Levels of the one-dimensional well (1 + 4x²)e^(−x²), from integrals of the potential

On the whole line, H = −d²/dx² − g v(x), with v = (1 + 4x²)e^(−x²). Write its levels as −κ², with κ₁ > κ₂ > …. Bound κ₁ for g = 0.06, 0.2, 0.5, 1, 1.5 and 5, using only integrals of v and its derivatives. Relative errors are in brackets.

Bounds are rounded outwards (lower ones down, upper ones up). Percentages come from the printed numbers.

The Faddeev–Zakharov trace identities say that Σκ = I₁ + m₀, Σκ³ = I₃ − 3m₂, Σκ⁵ = I₅ + 5m₄ and Σκ⁷ = I₇ − 7m₆. The I are the Korteweg–de Vries integrals below, and mₙ = −∫₀^∞ kⁿ ln|t(k)| dk/π, where t is the transmission amplitude. Since |t| ≤ 1, the mₙ are moments of a positive measure, and dropping them gives bounds that alternate in direction.

Here v′ = (6x − 8x³)e^(−x²) and v″ = (6 − 36x² + 16x⁴)e^(−x²). Over the whole line, and enclosed in interval arithmetic,
∫v = 3√π ≈ 5.317362
∫v² = 3√2 √π ≈ 7.519885
∫v³ = 103√3 √π/27 ≈ 11.711406
∫v⁴ = 345√π/32 ≈ 19.109268
∫v′² = 3√2 √π ≈ 7.519885
∫vv′² = 230√3 √π/81 ≈ 8.717228
∫v″² = 21√2 √π ≈ 52.63919

I₁ = (1/4)∫gv ≈ 1.329340g
I₃ = (3/16)∫g²v² ≈ 1.409978g²
I₅ = (5/32)∫(g³v³ − g²v′²/2) ≈ 1.829907g³ − 0.5874910g²
I₇ = (35/256)∫(g⁴v⁴ − 2g³vv′² + g²v″²/5) ≈ 2.612595g⁴ − 2.383617g³ + 1.439353g²

For g ≤ 0.5 there is exactly one level: I₁ > 0 requires one, a wall at x = 0 removes at most one, and a validated node count finds none on either side of it. So κ₁ lies above I₁ and I₅^(1/5) (if I₅ > 0), and below I₃^(1/3) and I₇^(1/7). Cauchy–Schwarz does better: m₂² ≤ m₀m₄ raises the lower bound, and m₄² ≤ m₂m₆ lowers the upper one. Errors are measured from the middle of the node count's interval.
- g = 0.06: the four integrals are about 0.0797604, 0.00507592, −0.00171971 and 0.00470067. So κ₁ is above 0.079 (42%), and below 0.172 (27%) and 0.465 (242%). Cauchy–Schwarz leaves 0.086 (37%) to 0.165 (21%), and node counting gives 0.1359 < κ₁ < 0.1360.
- g = 0.2: the four integrals are about 0.265868, 0.0563991, −0.00886038 and 0.0426853. So κ₁ is above 0.265 (26%), and below 0.384 (6.7%) and 0.638 (77%). Cauchy–Schwarz leaves 0.304 (16%) to 0.372 (3.4%), and node counting gives 0.3598 < κ₁ < 0.3599.
- g = 0.5: the four integrals are about 0.664670, 0.352495, 0.0818656 and 0.225173. So κ₁ is above 0.664 (2.8%) and 0.606 (11%), and below 0.707 (3.5%) and 0.809 (18%). Cauchy–Schwarz leaves 0.6787 (0.63%) to 0.6872 (0.61%), and node counting gives 0.68302 < κ₁ < 0.68303.

With any number of levels, κ₁³ ≤ I₃, κ₁⁷ ≤ I₇ and κ₁² ≥ I₅/I₃. If κ₁³ has to exceed I₃/2, then κ₁⁵ + (I₃ − κ₁³)^(5/3) ≥ I₅ is stronger.
- g = 1: the four integrals are about 1.32934, 1.40998, 1.24242 and 1.66833. So κ₁ is below 1.122 (6.2%) and 1.076 (1.9%), and above 0.93 (12%) and 1.006 (4.8%). As I₁ exceeds the best upper bound, there are at least two levels. Node counting gives 1.0563 < κ₁ < 1.0564, and numerically κ ≈ 1.056 and 0.5116, whose cubes make up 93% of I₃.
- g = 1.5: the four integrals are about 1.99401, 3.17245, 4.85408 and 8.42010. So κ₁ is below 1.47 (9.4%) and 1.356 (0.93%), and above 1.23 (8.4%) and 1.326 (1.3%). As I₁ exceeds the best upper bound, there are at least two levels. Node counting gives 1.3434 < κ₁ < 1.3435, and numerically κ ≈ 1.343 and 0.8807, whose cubes make up 98% of I₃.
- g = 5: the four integrals are about 6.64670, 35.2495, 214.051 and 1370.90. So κ₁ is below 3.28 (24%) and 2.81 (6.5%), and above 2.46 (6.7%). As I₁ exceeds twice the best upper bound, there are at least three levels. Node counting gives 2.637 < κ₁ < 2.638, and numerically κ ≈ 2.638, 2.410, 1.397 and 0.4102, whose cubes make up 99.7% of I₃.